The ground-state spin of Cr₉ as a 9-site fragment of the face-centred cubic lattice

All 9 sites are Cr³⁺ (s = 3/2). H = Σ J Sᵢ·Sⱼ over 18 bonds (model values, cm⁻¹):
J = 10 on 1–2, 2–3, 4–6, 5–7
J = 8 on 1–4, 1–5, 2–4, 2–5, 2–6, 2–7, 3–6, 3–7, 4–5, 4–8, 5–9, 6–7, 6–8, 7–9
Without diagonalizing, which total spin from 1/2 to 27/2 has the least energy E(S)? M is the total Sᶻ.

Bounds are rounded outwards (lower ones down, upper ones up). Differences and the percentage come from the printed bounds.

Lieb–Mattis fails on the loop 1–2–4–1, with its 3 antiferromagnetic bonds. A best collinear state turns 2, 5, 6 down and frustrates 1–4, 2–5, 2–6, 3–7, 4–8, 7–9, for an energy −342 + 2×108 = −126 and |M| = 9/2. Others tie with it at |M| = 3/2.

S(A) sums the spins on the sites A, and a ⊗ b → c gives the sizes of two spins and of their sum. In a coupled state Sᵢ acts as gᵢS(A) (projection theorem), with g = 1 at first. Joining A to B adds the energy K times the product S(A)·S(B), where K = Σ J gᵢgⱼ over the bonds between them:
  Align S(1,3) to 3: g = 1/2.
  Align S(4,7) to 3: g = 1/2.
  Align S(5,6) to 3: g = 1/2.
  Align S(8,9) to 3: g = 1/2.
  S(1,3) with S₂, 3 ⊗ 3/2 → 3/2: product (3.75 − 12 − 3.75)/2 = −6, K = 2×10×(1/2) = 10, energy −60; g scales by (12 − 6)/3.75 = 8/5 and −3/5.
  S(1,2,3) with S(8,9), 3/2 ⊗ 3 → 9/2: product (24.75 − 3.75 − 12)/2 = 4.5, K = 0, energy 0; g scales by (3.75 + 4.5)/24.75 = 1/3 and 2/3.
  S(4,7) with S(5,6), 3 ⊗ 3 → 1: product (2 − 12 − 12)/2 = −11, K = 2×8×(1/2)×(1/2) + 2×10×(1/2)×(1/2) = 9, energy −99; g scales by 1/2 and 1/2.
  S(1,2,3,8,9) with S(4,5,6,7), 9/2 ⊗ 1 → 7/2: product (15.75 − 24.75 − 2)/2 = −5.5, K = 4×8×(1/4)×(4/15) + 4×8×(−1/5)×(1/4) + 4×8×(1/4)×(1/3) = 3.2, energy −17.6.
So min E ≤ −60 − 99 − 17.6 = −176.6, with S = 7/2. A matrix-product state certifies E(3/2) ≤ −191.52. Any sector with a lower bound above that is out.

Split H − 21M into solvable pieces, whose minima add up to a lower bound. M′ is a piece's own M:
  2 S₄·S₆ is least at 3/2 ⊗ 3/2 → 0: 2×(−3.75) = −7.5; likewise S₅·S₇
  2 S₂·S(1,3) − 5M′ is least at 3/2 ⊗ 3 → 3/2: 2×(−6) − 5×(3/2) = −19.5
  4 S(4,6,8)² − 13M′ is least at spin 3/2: 4×3.75 − 13×(3/2) = −4.5; likewise S(5,7,9)²
  4 S(1,2,4,5)² − 8M′ is least at spin 0: 4×0 − 8×0 = 0; likewise S(2,3,6,7)²
Bonds in several pieces get their full J: 8 + 2 = 10 on 1–2, 4–6 (and bonds equivalent by symmetry). The pieces' fields total 8 + 5 = 13 on 1, 3; 2×8 + 5 = 21 on 2; 13 + 8 = 21 on 4, 5, 6, 7; 13 on 8, 9. The field missing on single spins costs at most 4×8×(3/2) = 48. Subtract the squares' s(s+1) terms, 210. The sum is −2×7.5 − 19.5 − 2×4.5 − 48 − 210 = −301.5, so at M = S, E(S) ≥ −301.5 + 21S. That reaches −191.52 at S ≈ 5.24, and excludes S ≥ 11/2.

A moment bound minimizes ⟨H⟩ requiring only ⟨O†O⟩ ≥ 0 for spin polynomials O of a given degree (at degree 3, scalars and vectors on connected sites), and that S² acts as S(S+1) in the moments used. Optimality adds two facts about a sector's lowest state: ⟨[H, Sᵢ·Sⱼ×Sₖ]⟩ = 0, and ⟨[O, [H, O]]⟩ ≥ 0 for O = Σ c Sᵢ·Sⱼ. Certified bounds on E(S) (costs are for S = 3/2), with a dash where one wasn't run:
S | multiplets | degree 1 (13 moments, <0.1 s) ≥ | degree 2 (204, <0.1 s) ≥ | + optimality (204, 0.2 s) ≥ | + degree 3 (1379, 2 s) ≥ | trial ≤
1/2 | 2400 | −232.26 | −196.83 | −195.87 | −191.58 | −189.05
3/2 | 4269 | −234.01 | −198.57 | −197.64 | −193.61 | −191.52
5/2 | 5256 | −232.55 | −196.29 | −195.28 | −191.69 | −189.87
7/2 | 5300 | −229.78 | −189.56 | – | – | −176.60
9/2 | 4600 | −223.28 | −176.59 | – | – | –
The spins not listed are already excluded.

Degree 1 removes none; degree 2 removes S = 7/2 and 9/2; optimality removes none; degree 3 removes none. E(3/2) is enclosed to 2.09 cm⁻¹ (1.1% of 191.52). The bounds don't decide among S = 1/2, 3/2 and 5/2. The trial energy for S = 5/2 is 1.65 cm⁻¹ above that for 3/2, and E(5/2) is enclosed to 1.82.

Uncertified mean ⟨Sᶻᵢ⟩ at M = S = 3/2 in the last relaxation (trial state in brackets): 1.04 (1.13) on {1,3}, −0.71 (−0.83) on {2}, −0.12 (−0.05) on {4,5,6,7}, 0.31 (0.15) on {8,9}. Over all sites they add up to M, apart from rounding.